Anharmonic zero-point energy of CdF₂

In dimensionless normal coordinates q ∈ ℝ⁴, without rotational and Coriolis terms, model CdF₂ by H = Σωᵢ(pᵢ² + qᵢ²)/2 + V₃ + V₄ + 0.01Σqᵢ⁶, with pᵢ = −i∂ᵢ. In cm⁻¹, ω₁ = 639 (Cd–F stretch), ω₂ = 536 (Cd–F stretch), ω₃ = 135 (bend) and ω₄ = 135 (bend), and

V₃ = −66q₁²q₂ − 19q₂³ + 20(q₂q₃² + q₂q₄²),
V₄ = 1.1q₁⁴ + 6.1q₁²q₂² − 4.1(q₁²q₃² + q₁²q₄²) + 0.92q₂⁴ − 2.9(q₂²q₃² + q₂²q₄²) + 0.64(q₃⁴ + q₄⁴) + 1.3q₃²q₄².

These are the leading terms, rounded, of a fit to B3LYP/def2-TZVPP gradients, and the sextic wall is added by hand. Bound the lowest eigenvalue E. All claims are about this model, not about experiment.

Bounds, including any figure marked "at least", are rounded outwards (lower ones down, upper ones up), and the threshold for t is rounded up. Widths and percentages come from the printed numbers.

The wall is needed. Without it, the potential along q = t(0, −1, 1, 0) is 335.5t² − t³ − 1.34t⁴, negative beyond t = 15.5, so a wave packet moved out there has arbitrarily low energy.

The harmonic ground state has energy 722.5, plus ¾(1.1 + 0.92 + 1.28) + ¼(6.1 − 8.2 − 5.8 + 1.3) = 0.825 from V₄ and 0.075 from the wall. So E ≤ 723.4. At second order, V₃'s mean slopes lower this by 41.5²/1072 = 1.607, and its three-quantum states by 1.017 (0.600 from q₁²q₂). The result, 720.776, is no bound.

For polynomials Wᵢ(q), ‖(∂ᵢ + Wᵢ)ψ‖² ≥ 0 says that pᵢ² ≥ ∂ᵢWᵢ − Wᵢ². So E ≥ L if the potential plus Σωᵢ(∂ᵢWᵢ − Wᵢ²)/2 − L is a sum of squares. A semidefinite program finds W and Gram matrices of sizes 10, 6, 6, 2, 6, 2, 2 and 1, which are then made exact and checked. The slack is the distance from L to the best upper bound, 720.800, relative to the 2.60 by which the harmonic state lies above that.

terms in Wᵢ | coefficients | L | slack | time
linear | 5 | 431.4 | 11100% | 100 ms
linear, and qᵢ², qᵢ³ | 10 | 650.0 | 2720% | 100 ms
any quadratic (without qᵢ³) | 12 | 604.4 | 4480% | 200 ms
cubic in qᵢ and one other mode | 28 | 720.39 | 16% | 100 ms
any cubic | 28 | 720.39 | 16% | 100 ms

Ritz's method gives E ≤ 721.81 with up to 2 quanta (15 states), 720.803 with up to 4 quanta (70 states), 720.801 with up to 6 quanta (210 states) and 720.800 with up to 14 quanta (3060 states).

The last certificate's largest terms are

W₁ ≈ 0.9984q₁ − 0.0726q₁q₂ − 0.0034q₁q₃² − 0.0034q₁q₄² + 0.002q₁q₂²
W₂ ≈ 0.9985q₂ − 0.0646 − 0.0361q₁² − 0.0353q₂² + 0.0231q₃²
W₃ ≈ 0.9998q₃ + 0.0561q₂q₃ − 0.0112q₁²q₃ − 0.0086q₂²q₃ + 0.0039q₃³
W₄ ≈ 0.9998q₄ + 0.0561q₂q₄ − 0.0112q₁²q₄ − 0.0086q₂²q₄ + 0.0039q₄³

To first order, −66q₁²q₂ calls for 2·(−66)/1814 = −0.073 as the coefficient of q₁q₂ in W₁; the optimum has −0.073. The dual program is a relaxation: it minimizes the energy over moments of q that obey just these inequalities. The next table gives the fall in L when one Wᵢ alone is kept linear, and uncertified moments for linear W / cubic W / the best Ritz state.

mode | loss | ⟨q⟩ | ⟨q²⟩ | ⟨q⁴⟩
1 (639) | 98 | 0 | 1.096 / 0.505 / 0.505 | 112.51 / 0.64 / 0.76
2 (536) | 36 | 0.026 / 0.078 / 0.077 | 0.635 / 0.512 / 0.511 | 33.79 / 0.67 / 0.79
3 (135) | 0.21 | 0 | 0.903 / 0.500 / 0.500 | 68.99 / 0.76 / 0.75
4 (135) | 0.21 | 0 | 0.903 / 0.500 / 0.500 | 68.99 / 0.76 / 0.75

Of the first row's slack, the second row (one-mode terms) removes 76%, and the fourth (those and pairs of modes) 99.86%. For this model of CdF₂, 720.39 ≤ E ≤ 720.800, a width of 0.057% of E. The harmonic value 722.5 is too high by at least 1.7, and the second-order one is not excluded. With the wall raised from 0.01, the same methods give [720.68, 720.96] (width 0.28) at 0.03 and [721.09, 721.49] (width 0.40) at 0.1.

Gaps and ratios use the printed bounds unless stated. Intermediate decimals and uncertified values are each rounded from full precision, but the second-order result uses the printed terms. The final lower bound is the row 'any cubic', and needs its whole certificate, not just the terms printed.